A Delsarte–Yudin test of an eigenspace embedding of the triangular graph T(15) as a ground state of 1/(r² + 1) on S⁸⁹

N = 105 classical particles lie on the unit sphere in ℝ⁹⁰, and r is the chord between two. The energy E sums 1/(r² + 1) over all 5460 pairs, and E₀ is its minimum. The candidate is the vertices of the triangular graph T(15), which is distance-regular with intersection array {26, 12; 1, 4}, projected on the eigenspace −2 of its adjacency matrix and normalized.

Bounds are rounded outwards (lower ones down, upper ones up). Unlike other decimals, differences from a bound (also as percentages) use its printed value.

A vertex has 26, 78 others at graph distances 1, 2. The eigenvalue equation for the inner products t_i at distance i reads 26t₁ = −2, 1 + 13t₁ + 12t₂ = −2t₁, so they are −1/13, 1/78. Their squares sum to 7/6 over all vertices, which confirms the dimension 105/(7/6) = 90.

With t = x·y = 1 − r²/2, a pair has f(t) = 1/(3 − 2t). The zonal polynomials of S⁸⁹ are P₁ = t, P₂ = (90t² − 1)/89, P₃ = (92t³ − 3t)/89, … Decimals are calculated from unrounded values, and then rounded.
t | partners n | f | P₂ | P₃
−1/13 | 26 | 13/41 | −79/15041 | 415/195533
1/78 | 78 | 39/116 | −333/30082 | −2270/5279391
So E/N = ½ Σ n f = 81965/4756. The candidate's structure factors S_k = 1 + Σ n P_k are S₁ = 0, S₂ = 0, S₃ = 138299/135369, so it's a 2-design. Any configuration's S_k are sums of squares, and for h = Σ c_k P_k,
2E/N = 105c₀ − h(1) + Σ n (f − h) + Σ_(k≥1) c_k S_k.
A bound needs h ≤ f and c₁, c₂, … ≥ 0.

Interpolating f at its own −1/13, −1/13, 1/78, 1/78 gives Newton coefficients 13/41, 338/1681, 6591/48749, 0.09091221, and h = 0.33497798 + 0.22519437 P₁ + 0.14637902 P₂ + 0.087947681 P₃. It proves E₀/N ≥ 17.18909, and misses the candidate by (c₃S₃)/2 ≈ 0.0449.

In an ideal 2-design, the 104 partners would have Σt = −1, Σt² = 1/6. Radau quadrature puts them at −1 and the root of 618t + 5, that is at −1, −0.0081, with weights 0.16, 103.84. Let h touch f nearby. The divided differences of f at −1, 0, 0 are
order 0: 1/5, 1/3, 1/3
order 1: 2/15, 2/9
order 2: 4/45
Newton's products expand as
t + 1 = 1 + P₁
(t + 1)t = 1/90 + P₁ + (89/90) P₂
So h = 677/2025 + (2/9) P₁ + (178/2025) P₂. The slack f − h = (4/45)(t + 1)t²/(3/2 − t) is nonnegative on [−1, 1). Hence E₀/N ≥ (105c₀ − h(1))/2 = (105 × 677/2025 − 29/45)/2, and
17.22962 ≤ E₀/N ≤ 17.23403.

These bounds differ by 0.00441, which is 2.4% of the 0.186 saved over random positions. Of the slack, 91.2% comes from t = −1/13 and 8.8% from t = 1/78.

Lower degrees give 17.222 (degree 1, contacts at −0.01).